Which solvable potential comes closest to a spiked oscillator?

In the continuum in three dimensions, H = −∇² + V(r) (ħ = 1, mass ½), with V(r) = r² + 1/√r. With n radial nodes, bound the levels (n = 0, ℓ = 1), (n = 1, ℓ = 0), (n = 0, ℓ = 2) and (n = 2, ℓ = 0) by pointwise comparison with solvable potentials. Errors, in brackets, are relative to the kinetic energy.

Bounds are rounded outwards (lower ones down, upper ones up). Errors and the gap come from the printed numbers.

Let U be V plus the centrifugal term. If U − W ≥ c everywhere, min–max puts each level above c plus W's level, and U − W ≤ c puts it below. Each c is proved in interval arithmetic, for rounded parameters. Only some of the forms tried are listed. On each side the last is the best, leaving aside any that barely improves on a simpler one. Errors are measured from the middle of the node count's interval.

For n = 0, ℓ = 1, U = r² + 1/√r + 2/r², and a validated node count gives 5.8470 < E < 5.8471, with a kinetic energy near 2.40.
- The Coulomb form, W = s(s − 1)/r² − b/r, has the level −b²/(2n + 2s)². With s = 2 and b = 5.52: W = 2/r² − 5.52/r and U − W ≥ 6.739, tightest at r ≈ 1.4. Adding −(5.52/4)² ≈ −1.904 gives E ≥ 4.83 (42%).
- The oscillator form, W = s(s − 1)/r² + b²r², has the level b(4n + 2s + 1). With s = 2 and b = 0.962: W = 2/r² + 0.925444r² and U − W ≥ 0.9813, tightest at r ≈ 1.6. Adding 0.962·5 ≈ 4.8100 gives E ≥ 5.791 (2.3%).
- From below, the search found no gain from moving s away from 2 in the Coulomb and oscillator forms.
- Pseudoharmonic, with s = 2.11 and b = 1: W = 2.3421/r² + r² and U − W ≤ 0.6756, tightest at r ≈ 1.2. Adding 1·5.22 ≈ 5.2200 gives E ≤ 5.896 (2.0%).
The gap is 4.4%. This is how far the two best curves lie from U:
r | 0.63 | 1 | 1.5 | 2.1 | 2.6
probability inside r | 2% | 14% | 49% | 87% | 98%
oscillator, below | 0.308 | 0.093 | 0.003 | 0.038 | 0.143
pseudoharmonic, above | 0.278 | 0.018 | 0.011 | 0.063 | 0.106

For n = 1, ℓ = 0, U = r² + 1/√r, and a validated node count gives 7.890 < E < 7.891, with a kinetic energy near 3.39.
- Oscillator, with s = 1 and b = 0.975: W = 0.950625r² and U − W ≥ 0.903, tightest at r ≈ 1.9. Adding 0.975·7 ≈ 6.825 gives E ≥ 7.72 (5.0%).
- Pseudoharmonic, with s = 1.16 and b = 1: W = 0.1856/r² + r² and U − W ≤ 0.829, tightest at r ≈ 0.82. Adding 1·7.32 ≈ 7.320 gives E ≤ 8.15 (7.7%).

For n = 0, ℓ = 2, U = r² + 1/√r + 6/r², and a validated node count gives 7.7641 < E < 7.7642, with a kinetic energy near 3.41.
- Coulomb, with s = 3 and b = 10.3: W = 6/r² − 10.3/r and U − W ≥ 9.703, tightest at r ≈ 1.8. Adding −(10.3/6)² ≈ −2.947 gives E ≥ 6.75 (30%).
- Oscillator, with s = 3 and b = 0.974: W = 6/r² + 0.948676r² and U − W ≥ 0.9107, tightest at r ≈ 1.9. Adding 0.974·7 ≈ 6.8180 gives E ≥ 7.728 (1.1%).
- Pseudoharmonic, with s = 3.1 and b = 1: W = 6.51/r² + r² and U − W ≤ 0.5914, tightest at r ≈ 1.6. Adding 1·7.2 ≈ 7.2000 gives E ≤ 7.792 (0.82%).

For n = 2, ℓ = 0, U = r² + 1/√r, and a validated node count gives 11.821 < E < 11.822, with a kinetic energy near 5.40.
- Oscillator, with s = 1 and b = 0.985: W = 0.970225r² and U − W ≥ 0.816, tightest at r ≈ 2.3. Adding 0.985·11 ≈ 10.835 gives E ≥ 11.65 (3.2%).
- Pseudoharmonic, with s = 1.16 and b = 1: W = 0.1856/r² + r² and U − W ≤ 0.829, tightest at r ≈ 0.82. Adding 1·11.32 ≈ 11.320 gives E ≤ 12.15 (6.1%).

By these comparisons, the step from (n = 0, ℓ = 2) up to (n = 1, ℓ = 0) is between −0.08 and 0.43, which leaves their order open.